The one-dimensional soft-Coulomb model of [He–He–H]²⁺

Three electrons on a continuous line repel by w(r) = 1/√(r² + 1), in atomic units. Fixed nuclei of charges 2, 2 and 1 at x = −2.5, 0.5 and 2.5 attract each with v(x) = −2/√((x + 2.5)² + 1) − 2/√((x − 0.5)² + 1) − 1/√((x − 2.5)² + 1). E is the lowest doublet, and E′ the lowest quartet. Nuclear repulsion is not included.

Bounds, including those on v, orbital energies and Onsager's cost, are rounded outwards (lower ones down, upper ones up). Gaps and the percentage recovered come from the printed numbers.

Cutting the line at ±10 with Neumann conditions can only lower E, and v ≥ −0.534 outside. With one, two or three electrons out there, their repulsion dropped and the rest bounded as below, the energy is at least −4.758 − 0.534 = −5.292, −2.669 − 2 × 0.534 = −3.737 or −3 × 0.534 = −1.602. So a lower bound for |x| < 10 holds on the whole line, up to −5.292.

At the nuclei, v(−2.5) = −2 − 2/√10 − 1/√26 = −2.829, v(0.5) = −2/√10 − 2 − 1/√5 = −3.080 and v(2.5) = −2/√26 − 2/√5 − 1 = −2.287. Inside the cuts, orbitals 1 to 4 have energies of at least −2.669, −2.344, −1.899, −1.481. Dropping w gives E ≥ −2 × 2.669 − 2.344 = −7.682.

Onsager: w is positive definite, so the three electrons with countercharges 1.1, 1.2 and 0.5 at −2.5, 0.5 and 2.5 have energy ≥ 0, self-terms included. In place of their repulsion, v becomes −0.9/√((x + 2.5)² + 1) − 0.8/√((x − 0.5)² + 1) − 0.5/√((x − 2.5)² + 1), at a cost of ½(3 + 1.1² + 1.2² + 0.5²)w(0) + 0.6w(2) + 1.32w(3) + 0.55w(5) ≤ 3.744. The new levels inside the cuts give E ≥ −2 × 1.109 − 0.899 − 3.744 = −6.861, recovering 57% of w's effect (about 1.44).

A preliminary trial state gives E ≤ −6.24. Bazley's inequality w ≥ P[P(w + c)⁻¹P]⁻¹P − c holds for any projection P and shift c > 0. If P keeps the orbital products with energy under the cutoff −6.24 + 3c, all others stay at or above −6.24, and a finite matrix gives the bound. Projected singly, the pairs in the orbitals (1,1,2), even or odd under exchange, would trade means for harmonic means:
pair | number | ⟨w⟩ | 1/⟨1/(w + 0.02)⟩ − 0.02
(1,1) even | 1 | 0.675 | 0.579
(1,2) odd | 1.5 | 0.494 − 0.116 ≈ 0.378 | 0.336
(1,2) even | 0.5 | 0.494 + 0.116 ≈ 0.610 | 0.499
First order is about −7.682 + 0.675 + 1.5 × 0.378 + 0.5 × 0.610 ≈ −6.135. The cutoff −6.18 keeps twelve doublets and gives −6.277. The best trial state's main configurations in the first eight orbitals have these uncertified weights.
orbitals | energy | in that matrix's lowest state | in the best trial state
(1,1,2) | −2 × 2.669 − 2.344 = −7.682 | 0.8850 | 0.8721
(1,2,3) | −2.669 − 2.344 − 1.899 = −6.912 | 0.0706 | 0.0736
(1,1,4) | −2 × 2.669 − 1.481 = −6.819 | 0.0276 | 0.0309
(1,1,3) | −2 × 2.669 − 1.899 = −7.237 | 0.0083 | 0.0083
(1,2,2) | −2.669 − 2 × 2.344 = −7.357 | 0.0056 | 0.0039
(2,3,3) | −2.344 − 2 × 1.899 = −6.142 | left out | 0.0027
(1,2,4) | −2.669 − 2.344 − 1.481 = −6.494 | 0.0020 | 0.0024
all others | – | 0.0009 | 0.0061

Rayleigh–Ritz with walls at ±10 gives upper bounds, and gaps are relative to w's effect, 1.44.
c | cutoff | Neumann states | lower | upper | gap | time
0.02 | −6.18 | 12 | −6.277 | −6.235 | 2.9% | 40 ms
0.2 | −5.64 | 31 | −6.255 | −6.242 | 0.90% | 50 ms
0.5 | −4.74 | 82 | −6.2494 | −6.2457 | 0.26% | 60 ms
1 | −3.24 | 295 | −6.24749 | −6.24667 | 0.057% | 0.10 s
2 | −0.24 | 1261 | −6.24697 | −6.24685 | 0.0083% | 1.2 s
At the fixed cutoff −3.24, c = 0.05 gives −6.24899, c = 0.5 gives −6.24789, c = 1 gives −6.24749 and c = 1.1 gives only the omitted states' −3.24 − 3 × 1.1 = −6.54. Altogether −6.24697 ≤ E ≤ −6.24685.

The same method encloses the other state.
state | bound without w (inside the cuts) | main orbitals and weight | lower | upper | minus E
lowest quartet | −6.912 | (1,2,3), 92% | −5.812607 | −5.812582 | [0.434243, 0.434388]

Moving the three nuclei gives:
spacings | nuclear repulsion | that plus E | E′ − E
2, 1 | 2w(1) + 4w(2) + 2w(3) = 3.8355 | [−3.41650, −3.41599] | [0.84546, 0.84621]
2.5, 1.5 | 2w(1.5) + 4w(2.5) + 2w(4) = 3.0800 | [−3.62618, −3.62582] | [0.60399, 0.60452]
3, 2 | 2w(2) + 4w(3) + 2w(5) = 2.551571 | [−3.69540, −3.69527] | [0.434243, 0.434388]
3.5, 2.5 | 2w(2.5) + 4w(3.5) + 2w(6) = 2.1705 | [−3.70648, −3.70577] | [0.32478, 0.32568]
4.5, 3.5 | 2w(3.5) + 4w(4.5) + 2w(8) = 1.6652 | [−3.68427, −3.68353] | [0.21618, 0.21713]
So along this path the total has a local minimum between (3, 2) and (4.5, 3.5).